One electron on the bare nuclei of C₄H₅F₃ (SMILES C=CCC(F)(F)F)

The 12 nuclei of C₄H₅F₃ are fixed by this idealized Z-matrix, in bohr and degrees:
C1
C2 C1 2.55
C3 C2 2.85 C1 124
C4 C3 2.9 C2 114 C1 125
F5 C4 2.55 C3 112 C2 60
F6 C4 2.55 C3 110 C2 180
F7 C4 2.55 C3 112 C2 −60
H8 C1 2.05 C2 121 C3 180
H9 C1 2.05 C2 122 C3 0
H10 C2 2.05 C1 119 H8 0
H11 C3 2.05 C2 110 C1 0
H12 C3 2.05 C2 108 C1 −115
One nonrelativistic electron in ℝ³ has H = −½Δ − Σ Zᵢ/rᵢ in atomic units. We enclose the deepest levels of this ion, C₄H₅F₃⁵⁵⁺.

Bounds are rounded outwards (lower ones down, upper ones up). Percentages come from the printed numbers.

Near a nucleus Z, the other 11 attract by Φ + U₁ + U₂ + …, where the multipole Uₗ has the angular mean square (Mₗrˡ)²/(2l+1), so M₁ is the field. Its 1s level should be near e = −Z²/2 − Φ. Distances are shown rounded, but all sums use them unrounded.
F5: Φ = 6/8.01 + 6/5.60 + 6/4.52 + 6/2.55 + 9/4.12 + 9/4.10 + 1/9.30 + 1/9.12 + 1/5.22 + 1/6.27 + 1/4.99 ≈ 10.649, so e ≈ −51.149. The fields, 0.92 from C4, 0.54 from F7, 0.53 from F6, 0.29 from C3 and 7 more, combine to M₁ = 2.24; M₂ = 0.513 and M₃ = 0.147.
F6: Φ = 6/8.98 + 6/7.02 + 6/4.47 + 6/2.55 + 2×9/4.12 + 1/10.8 + 1/9.20 + 1/7.78 + 1/4.94 + 1/4.93 ≈ 10.319, so e ≈ −50.819. The fields, 0.92 from C4, 0.53 from F5, 0.53 from F7, 0.30 from C3 and 7 more, combine to M₁ = 2.27; M₂ = 0.536 and M₃ = 0.151.
F7: Φ = 6/7.07 + 6/5.60 + 6/4.52 + 6/2.55 + 9/4.10 + 9/4.12 + 1/8.55 + 1/7.52 + 1/6.29 + 1/5.13 + 1/6.23 ≈ 10.744, so e ≈ −51.244. The fields, 0.92 from C4, 0.54 from F5, 0.53 from F6, 0.29 from C3 and 7 more, combine to M₁ = 2.22; M₂ = 0.507 and M₃ = 0.147.

Cutting space into disjoint balls and their exterior, with Neumann conditions, lowers every level. For a nucleus alone in a ball of radius d, the slopes of hydrogen's regular s and p solutions at Zd give floors, in units of Z²: F (d = 1.1) has its first two levels above −0.501×81 and −0.142×81; C (d = 0.7) has no level under −0.522×36; H (d = 0.6) has no level under −2.557. In C4's ball the others attract by at most Σ Z/(distance − 0.7) ≈ 6/6.20 + 6/4.12 + 6/2.2 + 3×9/1.85 + 1/7.87 + 1/6.81 + 1/4.72 + 1/3.40 + 1/3.34, which rounds up to 20.9. The exterior's potential is harmonic, so it is lowest on some ball's surface. For each ball, here are that attraction, the floors under its first two levels, and the floor under the potential on its surface.
ball | others | first | second | surface
C1 | 11.7 | −30.5 | – | −20.3
C2 | 14.6 | −33.4 | – | −23.2
C3 | 16.3 | −35.1 | – | −24.9
C4 | 20.9 | −39.7 | – | −29.5
F5 | 15.1 | −55.7 | −26.7 | −23.3
F6 | 14.6 | −55.2 | −26.2 | −22.8
F7 | 15.2 | −55.8 | −26.8 | −23.4
H11 (the worst H) | 15.6 | −18.2 | – | −17.3
So at most 3 levels lie under ρ = −39.7, set by C4's first level, and the ground energy is at least −55.8, against −1568 for the united atom. The balls tried give no ρ a full hartree above the 1s levels of C, so those aren't enclosed.

With that count, Temple's lower bound lies about σ²/(−39.7 − e) under the energy of a trial function with variance σ². A plain 1s has σ² ≈ M₁²/Z² + 9M₂²/2Z⁴ + 45M₃²/Z⁶. The factor 1 + Σ Uₗ(1/(lZ²) + r/((l+1)Z)), over l ≤ L, cancels those multipoles and gains about 9M₁²/4Z⁴ + 15M₂²/2Z⁶ + 525M₃²/8Z⁸.
F5: σ² ≈ 2.24²/81 + 0.513²/1458 + 0.147²/11810 ≈ 0.062, and with every remainder bounded it is at most 0.063, costing 0.063/11.4 = 0.0055. Polarizing gains 0.0017 + 3.7×10⁻⁶ + 3.3×10⁻⁸, and leaves σ² ≤ 0.00029, 2.6×10⁻⁵, 2.3×10⁻⁵ for L = 1, 2, 3.
F6: σ² ≈ 2.27²/81 + 0.536²/1458 + 0.151²/11810 ≈ 0.064, and with every remainder bounded it is at most 0.064, costing 0.064/11.1 = 0.0058. Polarizing gains 0.0018 + 4.1×10⁻⁶ + 3.5×10⁻⁸, and leaves σ² ≤ 0.00031, 2.7×10⁻⁵, 2.4×10⁻⁵ for L = 1, 2, 3.
F7: σ² ≈ 2.22²/81 + 0.507²/1458 + 0.147²/11810 ≈ 0.061, and with every remainder bounded it is at most 0.062, costing 0.062/11.5 = 0.0054. Polarizing gains 0.0017 + 3.6×10⁻⁶ + 3.3×10⁻⁸, and leaves σ² ≤ 0.00028, 2.5×10⁻⁵, 2.2×10⁻⁵ for L = 1, 2, 3.

Lehmann's method treats the 3 functions together: if (H−λ)(H−ρ) is negative on the span of m of them, m levels lie between λ and ρ. Terms between sites are bounded by Cauchy–Schwarz. This and Ritz's upper bounds take 0.4 s of interval arithmetic. The table has each level's enclosure without polarization, its widths before rounding as L grows, and the best enclosure.
level | near | L=0 | widths at L=1, 2, 3 | best | width/Φ
1 | F7 | [−51.2498, −51.2444] | 2×10⁻⁵, 2×10⁻⁶, 2×10⁻⁶ | [−51.246172, −51.246170] | 2×10⁻⁵%
2 | F5 | [−51.1543, −51.1488] | 2×10⁻⁵, 2×10⁻⁶, 2×10⁻⁶ | [−51.150554, −51.150551] | 3×10⁻⁵%
3 | F6 | [−50.8244, −50.8186] | 3×10⁻⁵, 2×10⁻⁶, 2×10⁻⁶ | [−50.820392, −50.820389] | 3×10⁻⁵%

The F levels spread over at least 0.425, from F7 up to F6. To more digits F6's e is in [−50.8186143, −50.8186142], so level 3 lies between 0.00177 and 0.00178 below it. The balls' −55.8 was 8.9% too low.